Lower bounds from spin-reflection positivity for a 12-site piece of the triangular lattice in the attractive Hubbard model

The sites, with one orbital each, lie on a triangular grid:

 1   2   3   4
   5   6   7   8
 9  10  11  12

The 23 nearest-neighbour bonds are 1–2–3–4, 5–6–7–8, 9–10–11–12, 1–5, 2–5, 2–6, 3–6, 3–7, 4–7, 4–8, 5–9, 5–10, 6–10, 6–11, 7–11, 7–12 and 8–12. The Hamiltonian is H = −t Σ hᵢⱼ + U Σ nᵢ↑nᵢ↓, where hᵢⱼ = Σσ (c†ᵢσ cⱼσ + h.c.) hops along a bond. Here t = 1 and U = −6, so energies are in units of t.

E(N) is the lowest energy of this finite lattice model with N electrons. We certify E(8) and its even neighbours.

Bounds are rounded outwards (lower ones down, upper ones up), unless marked ≈. Differences and percentages come from the printed numbers, and errors marked < are rounded up.

Every multiplet of 8 electrons has a state with four of each spin. Its amplitudes form a 495×495 matrix W, indexed by the up and down occupations a and b. H acts as L(W) = TW + WT + D∘W, where T is the one-body operator for four spinless fermions, ∘ multiplies entries and D(a, b) = −6a·b. So D is minus a Gram matrix.

Replacing a Hermitian W by |W| can't raise that term and changes no other, so some lowest state has W₀ ⪰ 0 (Lieb). If W ≻ 0 and L(W) ⪰ eW, then E(8) tr(W₀W) = tr(W₀L(W)) ≥ e tr(W₀W). This matrix form of Barta's bound needs only 495×495 factorizations for 245,025 amplitudes. The one-electron levels are −4.254, −2.739, −1.618, −0.825, −0.618, 0.618, 0.776, 1.170, 1.541, 1.618, 2.123 and 2.208. W = 1 has L(W) = 2T − 24, so the lowest four give e ≈ 2×(−9.436) − 24 = −42.872. The best determinant found gives −30.24372 and a converged Lanczos vector −32.08311. Errors below are measured from the latter, as shares of the correlation energy between the two, 1.83939.

The matrix exp(−βT) is a number-projected BCS state, and multiplying its entries by exp(−gD), a Gutzwiller factor, keeps it positive. With tr W² = 1 and δ = 10⁻⁷ added to the diagonal, the largest e and the Rayleigh quotient bracket E(8) (a dash is below −100):

β | g = 0 | g = 0.05 | g = 0.1 | g = 0.2 | g = 0.3
0.15 | [−36.6, −29.2] | [−37.8, −28.2] | [−38.9, −27.3] | [−40.5, −25.9] | [−41.5, −25.1]
0.3 | [−37.6, −31.24] | [−34.7, −30.7] | [−36.1, −29.7] | [−38.4, −27.6] | [−40.1, −26.1]
0.4 | [−61, −31.34] | [−33.4, −31.42] | [−34.7, −30.7] | [−37.3, −28.5] | [−39.4, −26.7]
0.7 | [–, −30.1] | [−49, −31.56] | [−33.04, −31.88] | [−35.3, −30.2] | [−37.8, −28.0]
1.5 | [–, −28.1] | [−73, −30.3] | [−44, −31.53] | [−38.2, −31.15] | [−37.6, −28.9]
3 | [–, −27.4] | [−94, −29.7] | [−75, −31.08] | [−64, −31.0] | [−64, −29.1]

The best lower bound here, at β = 0.7 and g = 0.1, errs by 52%, and the best upper bound, at the same point, by 11%. Lanczos vectors grown from W = 1 needn't be positive, so δ is tuned for their lower bounds.

steps | least eigenvalue of W | δ | E(8) ≥ | error | E(8) ≤ | error
4 | −0.01 | 0.03 | −34.45 | 129% | −31.272 | 44%
8 | −0.003 | 0.03 | −34.06 | 107% | −32.005 | 4.2%
12 | −2×10⁻⁵ | 0.003 | −33.14 | 57% | −32.0753 | 0.42%
16 | 10⁻⁵ | 0.001 | −32.41 | 18% | −32.08221 | 0.049%
24 | 10⁻⁴ | 10⁻⁴ | −32.146 | 3.4% | −32.08309 | 0.0011%
32 | 10⁻⁴ | 3×10⁻⁵ | −32.0922 | 0.49% | −32.08311 | <0.0006%

After 103 Lanczos steps, W's eigenvalues begin 0.494, 0.438, 0.235, 0.220 and 0.214. With δ = 10⁻⁷ it proves −32.08314 ≤ E(8) ≤ −32.08311, in 1.0 s. Other sectors go the same way.

N | size of W | free electrons | E(N) ≥ | E(N) ≤ | E(N) − E(N − 2)
2 | 12 | −8.508 | −10.0244 | −10.0243 | –
4 | 66 | −13.986 | −18.3802 | −18.3801 | [−8.3559, −8.3557]
6 | 220 | −17.222 | −25.5072 | −25.5071 | [−7.1271, −7.1269]
8 | 495 | −18.872 | −32.0832 | −32.0831 | [−6.5761, −6.5759]
10 | 792 | −20.108 | −38.2990 | −38.2989 | [−6.2159, −6.2157]
12 | 924 | −18.872 | −43.9026 | −43.9025 | [−5.6037, −5.6035]

So at N = 8 the next pair costs 0.3600 to 0.3604 more than the last, against 0.414 for free electrons.